Conditions for an energy difference from 2-RDM bounds: one C=O bond and two lone pairs of serine

Serine (C₃H₇NO₃, SMILES OCC(N)C(=O)O, with its heavy atoms numbered from the left). Bond lengths in Å: C5–O6 1.20. We keep 8 electrons in 6 localized RHF/6-31G orbitals, and freeze the other 48. Filled in the mean field: 1 = σ(C5–O6), 2 = sp(O6), 3 = π(C5–O6), 4 = p(O6). Empty: 5 = π*(C5–O6), 6 = σ*(C5–O6).

H = Σ h_pq E_pq + ½ Σ (pq|rs)(E_pq E_rs − δ_qr E_ps), where E_pq = a_p†a_q + b_p†b_q, and a and b annihilate up and down electrons. Our bounds are for this finite model, defined by these rounded integrals, with h_pq = h_qp, (pq|rs) = (qp|rs) = (rs|pq) and all others zero. Repulsion integrals under 2 were replaced by their mean field. All energies are in millihartree.
h11 = −5770, h22 = −5281, h33 = −4637, h44 = −4973, h55 = −3539, h66 = −3888, h12 = −339, h14 = 3, h16 = 824, h26 = 67, h35 = 844, h46 = 21, h56 = 1
(11|11) = 905, (11|22) = 570, (11|33) = 638, (11|44) = 662, (11|55) = 569, (11|66) = 770, (22|22) = 875, (22|33) = 606, (22|44) = 706, (22|55) = 457, (22|66) = 551, (33|33) = 599, (33|44) = 591, (33|55) = 509, (33|66) = 584, (44|44) = 736, (44|55) = 466, (44|66) = 598, (55|55) = 552, (55|66) = 560, (66|66) = 714
(12|12) = 17, (13|13) = 75, (14|14) = 71, (15|15) = 27, (16|16) = 177, (23|23) = 75, (24|24) = 105, (25|25) = 44, (26|26) = 39, (34|34) = 28, (35|35) = 147, (36|36) = 32, (45|45) = 12, (46|46) = 31, (56|56) = 43
(11|12) = 2, (11|16) = −91, (11|26) = −68, (11|35) = −60, (11|46) = −3, (22|12) = 16, (22|16) = −149, (22|26) = 59, (22|35) = −197, (22|46) = −3, (33|12) = 21, (33|16) = −89, (33|26) = −23, (33|35) = −103, (33|46) = −2, (44|12) = 37, (44|14) = 2, (44|16) = −153, (44|26) = −9, (44|35) = −150, (44|46) = −4, (55|12) = −6, (55|16) = 14, (55|26) = −42, (55|35) = 22, (66|12) = −5, (66|16) = −58, (66|26) = −52, (66|35) = −36, (66|46) = −2
(12|16) = −34, (12|26) = −5, (12|35) = −30, (13|15) = −4, (13|23) = 39, (13|25) = −37, (13|36) = −11, (13|56) = 48, (14|24) = 53, (14|46) = −33, (15|23) = −20, (15|25) = 7, (15|36) = 28, (15|56) = 9, (16|26) = −21, (16|35) = 123, (16|46) = 2, (23|25) = −55, (23|36) = −17, (23|56) = 15, (24|46) = −24, (25|36) = 6, (25|56) = −21, (26|35) = −26, (34|45) = −16, (35|46) = 2, (36|56) = 2

Let Δ be the energy of the lowest doublet with 9 electrons less that of the lowest singlet with 8, which is the energy of attaching an electron within these orbitals. The difference of two lower bounds only estimates Δ. A rigorous window takes each lower bound against the other state's upper bound, so its width is the sum of the two gaps. Which conditions narrow it? The variational 2-RDM (two-electron reduced density matrix) lower bound, or bootstrap, is a semidefinite program. Its unknowns are the one- and two-body moments (expectation values), and it minimizes ⟨H⟩ under conditions that the true state meets. The moments that it finds, the minimizer, need not be those of any state. They can be taken real, and averaged over spin rotations. For an open shell, averaging over rotations makes the program smaller but the bound weaker. We start with the sum rules ⟨N⟩ = 8, ⟨E_pq N⟩ = 8⟨E_pq⟩ and ⟨S²⟩ = 0 for the singlet, or ⟨N⟩ = 9, ⟨E_pq N⟩ = 9⟨E_pq⟩ and ⟨S²⟩ = ¾ for the doublet, and with ⟨O†O⟩ ≥ 0 for every O that removes two electrons (the P condition), adds two (Q) or moves one (G). At each step we try further conditions, going on to larger ones, up to a limit, if none gains much. We shortlist them by their results, and from that list keep for both states the cheapest that narrows the window at least nine tenths as much as the best. Where a cost differs between the states we give the larger.

For orbital 1, say, n1 = E11, m1 = 2 − n1, q1 = n1 − 1, S1 is its spin, and z1, s1 and d1 project on zero, single and double occupation. Numbers are computed in floating point unless they are called proved. Proved bounds are rounded outwards. Unproved energies and gains can be off by 1 in their last digit, as we round them so that they add up. Working uses the printed numbers, an expectation value given without working uses the unrounded moments, and a 0 may be a small number rounded.

The upper bounds come from trial states. Their main configurations are given as the number of electrons in each orbital, with their weights rounded down.
With 8 electrons, the lowest singlet eigenvector is at −23912.854, with 222200 96.3%, 220220 1.9%, 121211 0.83%, 221210 0.29%, 022202 0.26%, 211211 0.14%.
With 9 electrons, the lowest doublet eigenvector is at −23651.075, with 222210 98.7%, 121221 0.50%, 022212 0.30%, 212211 0.14%, 211221 0.08%, 221220 0.05%.
They put Δ at 261.779.

Step 1. P, Q and G leave gaps of 1.607 and 1.620. So the difference of the two lower bounds has an error of −0.013, and the window on Δ has width 3.227.

We look at the singlet. We show a few of the moments, rounded, in units of 10⁻⁵. We mostly pick ones that differ a lot from the trial state's, or that a test below depends on.
moment | meaning | trial state | minimizer
m3 | holes in π(C5–O6) | 5211 | 5495
n5 | electrons in π*(C5–O6) | 5290 | 5606
z4 | p(O6) empty | 24 | 41
m3n5 | holes in π(C5–O6) times electrons in π*(C5–O6) | 9063 | 9771
S4·S5 | spin correlation of p(O6) and π*(C5–O6) | 0 | −17
E61² | a pair from σ(C5–O6) to σ*(C5–O6) | −10501 | −11099
E51E63 | electrons from σ(C5–O6) to π*(C5–O6) and from π(C5–O6) to σ*(C5–O6) | 2623 | 1807
Against the trial state, the minimizer changes the terms of H that move no electrons by +3.11. Among the others, it saves most on moving two electrons from σ(C5–O6) and π(C5–O6) to π*(C5–O6) and σ*(C5–O6) (−1.72), then a pair from σ(C5–O6) to σ*(C5–O6) (−1.06), then a pair from π(C5–O6) to π*(C5–O6) (−0.82).

To find the numbered tests, we scan thousands of simple inequalities at the minimizer, and pick a few that it breaks, favouring short ones with a large estimated gain.

(1) The spin of p(O6) can't pair fully with π(C5–O6) and π*(C5–O6) at once. They have spin j ≤ 1, and its product with a spin ½ is at least −(j + 1)/2. So S4·(S3 + S5) ≥ −s4.
⟨s4 + S3·S4 + S4·S5⟩ = 6 + (−3) + (−17) = −14, which is impossible. The trial state gives 0.9.

We look at the doublet. The unit is now 10⁻⁴.
moment | meaning | trial state | minimizer
d6 | σ*(C5–O6) doubly occupied | 41 | 60
S1·S3 | spin correlation of σ(C5–O6) and π(C5–O6) | −13 | −26
S1·S5 | spin correlation of σ(C5–O6) and π*(C5–O6) | 0 | 16
E65² | a pair from π*(C5–O6) to σ*(C5–O6) | 1 | −56
E51E63 | electrons from σ(C5–O6) to π*(C5–O6) and from π(C5–O6) to σ*(C5–O6) | 252 | 74
Against the trial state, the minimizer changes the terms of H that move no electrons by +2.29. Among the others, it saves most on moving two electrons from σ(C5–O6) and π(C5–O6) to π*(C5–O6) and σ*(C5–O6) (−1.18), then a pair from σ(C5–O6) to σ*(C5–O6) (−1.17).

(2) An orbital that is empty or doubly occupied acts as a spin ½ (Anderson's pseudospin), which adding a pair flips. W = ¼[(n5 − 1)(n6 − 1) − (E56² + E65²)] is a product of the pseudospins of π*(C5–O6) and σ*(C5–O6). It is ¼ or −¾ if neither is singly occupied, and otherwise 0. So W ≤ ¼(1 − s5).
⟨¼(1 − s5) − W⟩ = ⟨¼ + ¼ q5 − ¼ s5 − ¼ q5n6 + ½ E65²⟩ = 2500 + ¼(68) − ¼(9932) − ¼(60) + ½(−56) = −9, which is impossible. The trial state gives 17.9. Mixing in 9/26.9 ≈ 33% of the trial state would repair it, so alone it can close at most that much of the gap.

(3) An odd number of electrons in σ(C5–O6) and sp(O6) leaves a net spin. With Y = m1 + m2 − 1 and T = S1 + S2 + 2 S6, Y + 2Tz is odd, so its square is at least 1, and averaging over rotations gives 3Y² + 4T² ≥ 3.
⟨Y²⟩ = ⟨1 − m1 − m2 + 2 z1 + 2 z2 + 2 m1m2⟩ = 10000 − 128 − 31 + 2(35) + 2(2) + 2(4) = 9923
⟨T²⟩ = ⟨¾ s1 + ¾ s2 + 3 s6 + 2 S1·S2 + 4 S1·S6 + 4 S2·S6⟩ = ¾(58) + ¾(26) + 3(53) + 2(−3) + 4(−32) + 4(−14) = 32
⟨3Y² + 4T² − 3⟩ = 3(9923) + 4(32) − 30000 = −103, which is impossible. The trial state gives 173. So alone it can close at most 103/276 ≈ 37% of the gap.

Erdahl's T1 condition is ⟨O†O + OO†⟩ ≥ 0 for any sum O of products of three annihilators. The three-body terms cancel. T2 is like T1, but for products of a creator followed by two annihilators. Braces limit O to some orbitals. Three sets in braces give the orbitals for each of O's three factors. Doublet or quartet limits O to that spin. We can ask that a few orbitals have a positive reduced density matrix, with only the electron numbers and spins that the other orbitals can complete. Its higher moments are new unknowns, shared with any other condition on those orbitals.
A condition's cost is its number of Lagrange multipliers: one for an equation or inequality, and r(r + 1)/2 for each spin block with r rows, which makes 2034 for P, Q and G. Its gain is the rise in the bound when we add it and solve again.
To search for good orbitals for a type of condition, we estimate the gains of many choices for one state, solve with up to three of the most promising, and list the best for that state. Other candidates may just take the orbitals of a numbered test. In all we solve with 25 conditions, and list 13. From a long list like this one we also drop some at random, but never the best of all for that state.
condition | cost | singlet's gain | doublet's gain | error | width
(2) alone | 1 | 0.000 | 0.060 | +0.047 | 3.167
(3) alone | 1 | 0.000 | 0.036 | +0.023 | 3.191
density matrix of {1,4} | 15 | 0.044 | 0.000 | −0.057 | 3.183
density matrix of {5,6} | 15 | 0.000 | 0.185 | +0.172 | 3.042
(2) for every choice of orbitals | 30 | 0.000 | 0.060 | +0.047 | 3.167
T2 on {1,6}†{5}{1,6} | 46 | 0.000 | 0.161 | +0.148 | 3.066
(1) for every choice of orbitals | 60 | 0.019 | 0.000 | −0.032 | 3.208
density matrix of {3,4,5} | 91 | 0.021 | 0.033 | −0.001 | 3.173
density matrix of {1,2,6} | 91 | 0.221 | 0.043 | −0.191 | 2.963
T1 on {1,2,5,6} | 220 | 0.006 | 0.324 | +0.305 | 2.897
quartet T2 on {1,2,3,6} | 300 | 0.126 | 0.373 | +0.234 | 2.728
T1 on {5,6}{1,5,6}{1,2,3,6} | 328 | 0.212 | 0.461 | +0.236 | 2.554
quartet T2 on {1,2,5,6}†{3,5}{1,2,5,6} | 406 | 0.741 | 0.710 | −0.044 | 1.776
We keep quartet T2 on {1,2,5,6}†{3,5}{1,2,5,6}, and the gaps become 0.866 and 0.910. The window is narrower, but the two errors cancel less well than before.

Step 2. The doublet has the larger gap. The unit is now 10⁻⁵.
moment | meaning | trial state | minimizer
d6 | σ*(C5–O6) doubly occupied | 412 | 511
z4 | p(O6) empty | 19 | 25
S1·S5 | spin correlation of σ(C5–O6) and π*(C5–O6) | 1 | 85
S4·S5 | spin correlation of p(O6) and π*(C5–O6) | 0 | −11
E61² | a pair from σ(C5–O6) to σ*(C5–O6) | −11081 | −11492

The negative eigenvalues of the whole T1 matrix, over spin orbitals, add up to −586 in those units, with most weight on products of the orbitals 166 (24%), 156 (18%), 366 (15%) and 155 (8%). Those of T2 add up to −2886, led by 5†16 (8%), 6†16 (8%), 3†16 (7%) and 5†56 (6%).

(4) The spin of π*(C5–O6) can couple to p(O6) only while that holds one electron, and S4·S5 is −¾ in a singlet and ¼ in a triplet. So S4·S5 ≥ −¾ s4.
⟨¾ s4 + S4·S5⟩ = ¾(1) + (−11) = −10.25, which is impossible. The trial state gives 0.4.

We solve with 10 conditions, and list 6.
condition | cost | singlet's gain | doublet's gain | error | width
(4) alone | 1 | 0.000 | 0.005 | −0.039 | 1.771
density matrix of {4,5} | 15 | 0.000 | 0.005 | −0.039 | 1.771
T2 on {3,5}†{1,6}{2,6} | 126 | 0.000 | 0.253 | +0.209 | 1.523
density matrices of {1,2,5}, {1,2,6} and {1,4,6} | 273 | 0.143 | 0.018 | −0.169 | 1.615
quartet T2 on {1,2,3,6} | 300 | 0.029 | 0.067 | −0.006 | 1.680
density matrix of {1,3,5,6} | 507 | 0.310 | 0.684 | +0.330 | 0.782
We keep the density matrix of {1,3,5,6}, and the gaps become 0.556 and 0.226. The window is narrower, but the two errors cancel less well than before.

Step 3. The singlet has the larger gap. The unit is now 10⁻⁴.
moment | meaning | trial state | minimizer
m3 | holes in π(C5–O6) | 521 | 531
n5 | electrons in π*(C5–O6) | 529 | 540
m3n5 | holes in π(C5–O6) times electrons in π*(C5–O6) | 906 | 928
E53² | a pair from π(C5–O6) to π*(C5–O6) | −2725 | −2755
E61E53 | electrons from σ(C5–O6) to σ*(C5–O6) and from π(C5–O6) to π*(C5–O6) | −1673 | −1711

T2′ extends T2 by letting each of its two squares add its own single annihilators, on any of the same orbitals, to O.
We solve with 18 conditions, and list 8.
condition | cost | singlet's gain | doublet's gain | error | width
density matrix of {1,2,6} | 91 | 0.029 | 0.035 | +0.336 | 0.718
T2 on {1,2,6}†{5}{1,2,6} | 216 | 0.000 | 0.018 | +0.348 | 0.764
density matrices of {1,2,6}, {1,4,6} and {2,4,6} | 273 | 0.038 | 0.081 | +0.373 | 0.663
quartet T2 on {1,2,3,5} | 300 | 0.012 | 0.000 | +0.318 | 0.770
density matrix of {1,2,3,5} | 507 | 0.300 | 0.067 | +0.097 | 0.415
T1 on {1,2,5}{1,3,5,6}{2,3,5,6} | 796 | 0.034 | 0.013 | +0.309 | 0.735
T1 on {1,2,3,5,6} | 875 | 0.034 | 0.013 | +0.309 | 0.735
T2′ on {1,2,3,5}†{3,5,6}{3,5,6} | 1159 | 0.170 | 0.009 | +0.169 | 0.603
We keep the density matrix of {1,2,3,5}, and the gaps become 0.256 and 0.159.

Step 4. The singlet has the larger gap.
moment | meaning | trial state | minimizer
m3 | holes in π(C5–O6) | 521 | 525
n5 | electrons in π*(C5–O6) | 529 | 533
n6 | electrons in σ*(C5–O6) | 177 | 180
E61² | a pair from σ(C5–O6) to σ*(C5–O6) | −1050 | −1057
E61E53 | electrons from σ(C5–O6) to σ*(C5–O6) and from π(C5–O6) to π*(C5–O6) | −1673 | −1684

We solve with 20 conditions, and list 10.
condition | cost | singlet's gain | doublet's gain | error | width
T1 on {1,2,3,4} | 220 | 0.000 | 0.000 | +0.097 | 0.415
density matrices of {1,3,4}, {1,4,5} and {2,4,5} | 273 | 0.007 | 0.049 | +0.139 | 0.359
quartet T2 on {3,4,5,6} | 300 | 0.004 | 0.009 | +0.102 | 0.402
density matrix of {3,4,5,6} | 507 | 0.038 | 0.065 | +0.124 | 0.312
density matrix of {1,2,5,6} | 507 | 0.055 | 0.100 | +0.142 | 0.260
quartet T2 on {1,2,3,5,6} | 1275 | 0.043 | 0.013 | +0.067 | 0.359
all of T1 | 2695 | 0.019 | 0.004 | +0.082 | 0.392
quartet T2 on {1,2,3,5,6}†{1,3,4,5,6}{2,3,4,5,6} | 2850 | 0.047 | 0.017 | +0.067 | 0.351
T2′ on {1,4,5,6} | 2928 | 0.004 | 0.010 | +0.103 | 0.401
T2 on {1,2,3,5,6}†{2,5,6}{1,2,3,5,6} | 6600 | 0.041 | 0.059 | +0.115 | 0.315
We keep the density matrix of {1,2,5,6}, and the gaps become 0.201 and 0.059. The window is narrower, but the two errors cancel less well than before.

For comparison, P, Q and G would leave 0.754 and 0.916 with all of T1 at a cost of 2695, or 0.022 and 0.006 with all of T2′ at a cost of 30201.

For the member of the multiplet with Sz = S, which S₊ annihilates, instead of the average over rotations, P, Q and G alone would cost 5772 and leave an energy gap of 0.163 for the doublet.

For the conditions that we kept, the Lagrange multipliers write H as a constant plus terms with nonnegative expectation values (a sum-of-squares certificate, too long to print). Rounding them and the trial states, checking in exact arithmetic and rounding the result outwards proves −23913.056 ≤ E(singlet) ≤ −23912.854 and −23651.134 ≤ E(doublet) ≤ −23651.074.
So 261.720 ≤ Δ ≤ 261.982.